Bounds on the spin states of a dimer of corner-sharing t₂g ions with five electrons

The cluster has six orbitals and five electrons, with model parameters in eV:
- ion A: orbitals xz, yz and xy at ε = 0, with yz and xy raised by 0.5; U = 1.5, J = 0.3
- ion B: orbitals xz, yz and xy at ε = −0.5, with yz and xy raised by 0.5; U = 1.5, J = 0.3
Each atom has Σ εᵢnᵢ + U Σ nᵢ↑nᵢ↓, plus Kanamori's (U − 5J/2)nᵢnⱼ − 2J Sᵢ·Sⱼ + J(c†ᵢ↑c†ᵢ↓cⱼ↓cⱼ↑ + h.c.) for each pair of its orbitals. The hopping −t Σσ (c†ᵢσ cⱼσ + h.c.) has t = 0.4 for A(xz)–B(xz) and A(yz)–B(yz).

E(S) is this finite model's lowest energy with total spin S, measured from 2.4 eV, the rounded minimum without hopping. Which spin is lowest, and how much of the Hilbert space does a proof need?

Bounds are rounded outwards (lower ones down, upper ones up, after a tiny safety margin that can shift even round values). Unless stated otherwise, differences and percentages come from the printed numbers.

Write n(s) for an atom with n electrons and spin s. The atomic multiplets used below are
- A: 1(1/2) at 0 and 0.5; 2(1) at 1.1 and 1.6; 2(0) at 1.374, 1.7 and 2.2; 3(3/2) at 2.8; 3(1/2) at 3.417, 3.7 and 4.3
- B: 2(1) at 0.1 and 0.6; 2(0) at 0.7; 3(3/2) at 1.3; 3(1/2) at 1.917, 2.2 and 3.083; 4(1) at 4.1 and 4.6

Sort the states of spin S into classes by the multiplet on each atom. If a state's parts have lengths xₖ, then ⟨H⟩ ≥ Σ fₖxₖ² − 2Σ τₖₗxₖxₗ, where fₖ is class k's atomic energy and τₖₗ, for l < k, is the norm of the hopping between two classes. So this comparison matrix's lowest eigenvalue bounds E(S) from below. H also conserves the parity of the electron count in each of {A(xz), B(xz)}, {A(yz), B(yz)}, A(xy) and B(xy), so each parity sector can have its own matrix, and E(S) is at least the least of their bounds. Numerically a lowest state lies in (even, even, even, odd) for S = 1/2 and (even, odd, odd, odd) for S = 3/2 and 5/2. There the matrix has 25 classes for S = 1/2, 12 classes for S = 3/2 and two classes for S = 5/2, of which the table lists the main ones.

class | A B | f | τ to earlier rows, S = 1/2 | τ to earlier rows, S = 3/2 | τ to earlier rows, S = 5/2 | x² at the bound, S = 1/2 | true weight
1 | 2(1) 3(3/2) | 0 | – | – | – | 0.675 | 0.759
2 | 3(3/2) 2(1) | 0.5 | no such state | 0.267 to 1 | 0.400 to 1 | – | –
3 | 2(0) 3(3/2) | 0.6 | no such state | – | no such state | – | –
4 | 2(1) 3(1/2) | 0.9 | – | 0.298 to 2 | no such state | 0.037 | 0.008
5 | 3(3/2) 2(0) | 1.1 | no such state | 0.400 to 4 | no such state | – | –
6 | 2(1) 3(1/2) | 1.117 | no such state | 0.352 to 2, 0.273 to 5 | no such state | – | –
7 | 3(1/2) 2(1) | 1.4 | 0.327 to 1, 0.115 to 4 | 0.298 to 1, 0.400 to 3, 0.267 to 4, 0.315 to 6 | no such state | 0.042 | 0.039
8 | 2(0) 3(1/2) | 1.5 | 0.200 to 7 | no such state | no such state | 0.027 | 0.014
9 | 3(1/2) 2(1) | 1.617 | 0.445 to 1, 0.157 to 4, 0.273 to 8 | 0.352 to 1, 0.273 to 3, 0.315 to 4, 0.0285 to 6 | no such state | 0.062 | 0.057
10 | 2(0) 3(1/2) | 1.717 | 0.472 to 7, 0.0247 to 9 | no such state | no such state | 0.008 | 0.006
11 | 3(1/2) 2(1) | 2 | 0.327 to 1, 0.115 to 4, 0.200 to 8 | no such state | no such state | 0.024 | 0.021
12 | 2(0) 3(1/2) | 2.057 | 0.462 to 9, 0.0373 to 11 | no such state | no such state | 0.010 | 0.006
13 | 1(1/2) 4(1) | 4.6 − 2.4 = 2.2 | 0.462 to 1, 0.163 to 4, 0.283 to 8, 0.453 to 12 | no such state | no such state | 0.039 | 0.036
14 | 1(1/2) 4(1) | 0.5 + 4.1 − 2.4 = 2.2 | 0.462 to 1, 0.163 to 4, 0.283 to 8, 0.334 to 10, 0.0264 to 12 | 0.365 to 1, 0.283 to 3, 0.327 to 4, 0.385 to 6 | no such state | 0.040 | 0.036
the rest | … | … | … | … | … | 0.036 | 0.018

With their entries unrounded, the whole matrices' lowest eigenvalues are at least −0.510, −0.458 and −0.222. Next, keep all states below a cut in f. Alone they give an upper bound. Keeping their coupling to the rest, whose own block is replaced by floors from its comparison matrix, gives a lower bound. For S = 1/2 the cuts keep 17, 153 and 206 of 210 states. The last row is a verified diagonalization, and the others took 0.6 s in all.

method | E(1/2) | E(3/2) | E(5/2)
classes by charge alone | ≥ −1.073 | ≥ −0.759 | ≥ −0.222
classes by multiplet | ≥ −0.734 | ≥ −0.604 | ≥ −0.222
classes by multiplet and parity | ≥ −0.510 | ≥ −0.458 | ≥ −0.222
cut at 1 eV | [−0.510, −0.045] | [−0.378, −0.130] | [−0.222, −0.221]
cut at 3 eV | [−0.457, −0.435] | [−0.360, −0.339] | [−0.222, −0.221]
cut at 6 eV | [−0.457, −0.456] | [−0.360, −0.359] | [−0.222, −0.221]
all states | [−0.4566, −0.4565] | [−0.3592, −0.3591] | [−0.2217, −0.2216]

For S = 1/2 the multiplet bound in the sector shown misses the last row's upper end by 0.0535 eV, or 12% of |E(1/2)|, which measures the gain from hopping. Making the true state's couplings between classes all negative accounts for 21% of the unrounded slack; that part is interference around loops of classes. The ground state is a doublet, and the quartet is 97.3 to 97.5 meV higher. Given its upper bound, the rows down to the cut at 1 eV already exclude the other spins shown. Successive intervals from S = 1/2 are in the ratio 1 : 1.41, where a Heisenberg coupling gives 1 : 5/3 and pure double exchange gives equal ones.

With every hopping scaled, the bound by multiplet and parity and a numerical eigenvector give these brackets.

factor | E(1/2) | E(3/2) | E(5/2) | width/|E(1/2)|
0.25 | [−0.02849, −0.02829] | [−0.02238, −0.02174] | [−0.01926, −0.01925] | 0.71%
0.5 | [−0.1172, −0.1138] | [−0.0978, −0.0879] | [−0.07016, −0.07015] | 3.0%
1.5 | [−1.170, −0.989] | [−1.008, −0.782] | [−0.40001, −0.39999] | 18%
2 | [−1.964, −1.635] | [−1.626, −1.285] | [−0.58816, −0.58815] | 20%